Ground-state phase diagram of the hard-core lattice gas on the centred rectangular lattice

The infinite centred rectangular lattice consists of the integer points (x, y) with x + y even, with metric R² = x² + 2y². Each site has an occupation n = 0 or 1, and H = Σ V nᵢnⱼ − Σ μ nᵢ, counting each pair once, with couplings labelled by symmetry class. No two particles may form a pair of class 1, 2, 3 or 4.

class | R² | example | pairs per site
1 | 3 | (0,0) to (1,1) | 2
2 | 4 | (0,0) to (2,0) | 1
3 | 8 | (0,0) to (0,2) | 1
4 | 11 | (0,0) to (3,1) | 2
5 | 12 | (0,0) to (2,2) | 2
6 | 16 | (0,0) to (4,0) | 1

Bound the ground-state energy per site, E₀, for all real V₅, V₆ and μ.

With spatial averages θ = ⟨n⟩ and P = ⟨nᵢnⱼ⟩, the energy per site is E = −μθ + 2V₅P₅ + V₆P₆. An inequality that holds in every state of a small cluster can be averaged over all the cluster's symmetry images. That makes it a linear constraint on these moments in any configuration, periodic or not. Below, a, b, c, … are the values on a cluster's sites, in order, and brackets give the classes of their pairs.

On the pair a (0,0), b (4,0) [in class 6], L₁ = ⟨b(1−a)⟩ = θ − P₆ ≥ 0.
On the triangle a (−2,0), b (2,0), c (0,2) [ac, bc in class 5; ab in 6], the integer N = a+b−c has ⟨N⟩ = θ and ⟨N²⟩ = 3θ − 4P₅ + 2P₆, so N(N−1) ≥ 0 gives L₂ = θ − 2P₅ + P₆ ≥ 0.
On a (0,0), b (2,0), c (−1,1), d (1,1), e (3,1), f (0,2), g (2,2) [ab, ac, ad, ae, af, bc, bd, be, bg, cd, cf, cg, de, df, dg, ef, eg, fg excluded; ag, bf in 5; ce in 6], N = a+b+c+d+e+f+g has ⟨N⟩ = 7θ and ⟨N²⟩ = 7θ + 4P₅ + 2P₆, so (N−1)(N−2) ≥ 0 gives L₃ = 1 − 7θ + 2P₅ + P₆ ≥ 0.

These, with the obvious P₅ ≥ 0 and P₆ ≥ 0, enclose a polytope with 5 vertices. As E is linear, its least value at a vertex bounds E₀ from below.

vertex | k with Lₖ = 0 | θ | P₅ | P₆ | E
I | 1, 2 | 0 | 0 | 0 | 0
II | 1, 2, 3 | 1/4 | 1/4 | 1/4 | (2V₅ + V₆ − μ)/4
III | 2, 3 | 1/6 | 1/12 | 0 | (V₅ − μ)/6
IV | 1, 3 | 1/6 | 0 | 1/6 | (V₆ − μ)/6
V | 3 | 1/7 | 0 | 0 | −μ/7

Periodic structures realize these:
I: the empty lattice.
II: particles only at (0,0), with periods (2,2), (2,−2) (4-site cell).
III: particles only where 5x − y ≡ 0 mod 12 (6-site cell).
IV: particles only where 3x − y ≡ 0 mod 12 (6-site cell).
V: particles only where x + 2y ≡ 0 mod 7 (7-site cell).

As all 5 are realized, the bound is always exact. A realized vertex is a ground state wherever no adjacent vertex (in brackets) is lower:
I: 2V₅ + V₆ ≥ μ (II), V₅ ≥ μ (III), V₆ ≥ μ (IV), μ ≤ 0 (V).
II: μ ≥ 2V₅ + V₆ (I), μ ≥ 4V₅ + 3V₆ (III), μ ≥ 6V₅ + V₆ (IV).
III: μ ≥ V₅ (I), 4V₅ + 3V₆ ≥ μ (II), μ ≥ 7V₅ (V).
IV: μ ≥ V₆ (I), 6V₅ + V₆ ≥ μ (II), μ ≥ 7V₆ (V).
V: μ ≥ 0 (I), 7V₅ ≥ μ (III), 7V₆ ≥ μ (IV).

The last table starts from the box in which each moment has its own range, and admits the Lₖ by cluster size. It counts the region's vertices and those that a structure realizes. The searches whose results were kept took 0.01 s, with candidate clusters and inequalities already listed.

inequalities | vertices | realized | relative volume
none | 8 | 1 | 672
up to 2 sites | 6 | 1 | 336
up to 3 sites | 5 | 1 | 168
up to 7 sites | 5 | 5 | 1.00